Lowest level of a nonomino with hard, attractive and free walls

A B · · ·
C D · · ·
E F G H I

In the union of these 9 unit squares, a particle has the energy ∫|∇ψ|² + ∮αψ², so that ∂ψ/∂n + αψ = 0 on the boundary. Here α = 0 (free, or Neumann) along the left of ACE; α = −1 along the bottom of EFGHI and the right of BD; and α = ∞ (hard, ψ = 0) on every other wall. Bound the lowest eigenvalue λ, in the continuum, and decide its sign. Which shared edges matter most to the lower bound?

Bounds are rounded outwards (lower ones down, upper ones up). Gaps and losses come from the printed numbers.

Along a straight run of squares, the energy per unit probability is at least the lowest level of an interval with the same length and end coefficients.

direction | runs | length | α at the ends | level ≥
along x | AB, CD | 2 | −1, 0 | −1.067
along x | EFGHI | 5 | 0, ∞ | 0.098
along y | ACE, BDF | 3 | −1, ∞ | −0.990
along y | G, H, I | 1 | −1, ∞ | 0

No square's two runs are cheaper than A's, so slicing gives λ ≥ −2.057.

From above, try a piecewise bilinear ψ with these corner values:

 0  0  0  ·  ·  ·
 2  2  3  ·  ·  ·
 7  6  0  0  0  0
19 16 10  4  2  0

Summed over A to I, ∫|∇ψ|² = (24 + 40 + 124 + 88 + 754 + 816 + 384 + 64 + 16)/6 = 385 and ∫ψ² = (48 + 76 + 712 + 304 + 5560 + 2712 + 624 + 112 + 16)/36 = 847/3. The integral of ψ² is 1643/3 where α = −1. So λ ≤ −488/847 ≤ −0.5761.

Hersch's method gives each shared edge its own number p, and adds p∫ψ² over that edge to the energy on one side and −p∫ψ² on the other, which changes nothing in total. Each square then separates into intervals with these Robin coefficients at their ends (α at walls), and λ is at least the lowest square's level. The table gives each interval's two coefficients and its ground state, with rounded constants and coordinates measured within the square, and adds up the exact levels, each rounded down.

square | x ends: ground state | y ends: ground state | level ≥
A | (0, −0.52): cosh(0.790x) | (−1.08, ∞): sinh(0.494(1−y)) | −0.624 − 0.244 = −0.868
B | (0.52, −1): cosh(1.08x + 0.52) | (−0.89, ∞): sin(0.568(1−y)) | −1.175 + 0.322 = −0.853
C | (0, −0.07): cosh(0.268x) | (−0.92, 1.08): sinh(0.891(1−y) + 1.2) | −0.072 − 0.794 = −0.866
D | (0.07, −1): cosh(1.18x + 0.059) | (−0.12, 0.89): cos(0.724y + 0.16) | −1.398 + 0.523 = −0.875
E | (0, 0.16): cos(0.390x) | (−1, 0.92): cosh(1.01(1−y) + 1.5) | 0.151 − 1.026 = −0.875
F | (−0.16, 0.94): cos(0.704x + 0.22) | (−1, 0.12): cosh(1.17(1−y) + 0.10) | 0.496 − 1.370 = −0.874
G | (−0.94, 0.97): sinh(0.935(1−x) + 2.0) | (−1, ∞): (1−y) | −0.874
H | (−0.97, 1.27): sinh(0.923(1−x) + 0.92) | (−1, ∞): (1−y) | −0.852
I | (−1.27, ∞): sinh(0.925(1−x)) | (−1, ∞): (1−y) | −0.856

Hence λ ≥ −0.875, set by D and E. Subdividing tightens this. Each row below uses the optimal p on its grid for the lower bound, and Rayleigh–Ritz with piecewise biquadratic functions for the upper one. The best trial state's kinetic energy is 1.35. Graded parts grow as 1:3:5:… from both ends.

parts per side | numbers p | functions | lower | upper | gap/kinetic energy | time
1 | 10 | 39 | −0.873 | −0.701 | 13% | 7 ms
2 equal | 56 | 151 | −0.830 | −0.722 | 8.0% | 20 ms
4 graded | 256 | 591 | −0.790 | −0.741 | 3.6% | 30 ms
8 graded | 1088 | 2335 | −0.770 | −0.749 | 1.6% | 0.1 s
16 graded | 4480 | 9279 | −0.7609 | −0.7527 | 0.61% | 0.5 s

The attraction pulls λ below zero, which the bilinear trial state is the first to prove.

The undivided squares give −0.8723 with optimal p. Here one edge at a time is held at p = 0, a plain Neumann cut, and the others are re-optimized.

edge | size of its best p | λ ≥ | loss
F–G | 0.94 | −1.1264 | 0.2541
C–E | 0.92 | −1.0530 | 0.1807
B–D | 0.90 | −0.9753 | 0.1030
E–F | 0.16 | −0.9368 | 0.0645
G–H | 0.98 | −0.9135 | 0.0412
A–C | 1.08 | −0.9032 | 0.0309
H–I | 1.28 | −0.8798 | 0.0075
D–F | 0.12 | −0.8788 | 0.0065
A–B | 0.52 | −0.8749 | 0.0026
C–D | 0.08 | −0.8728 | 0.0005

The largest p, 1.28 at H–I, isn't the most needed: its two squares hold 1.0% of the best trial state, and those of F–G hold 34%.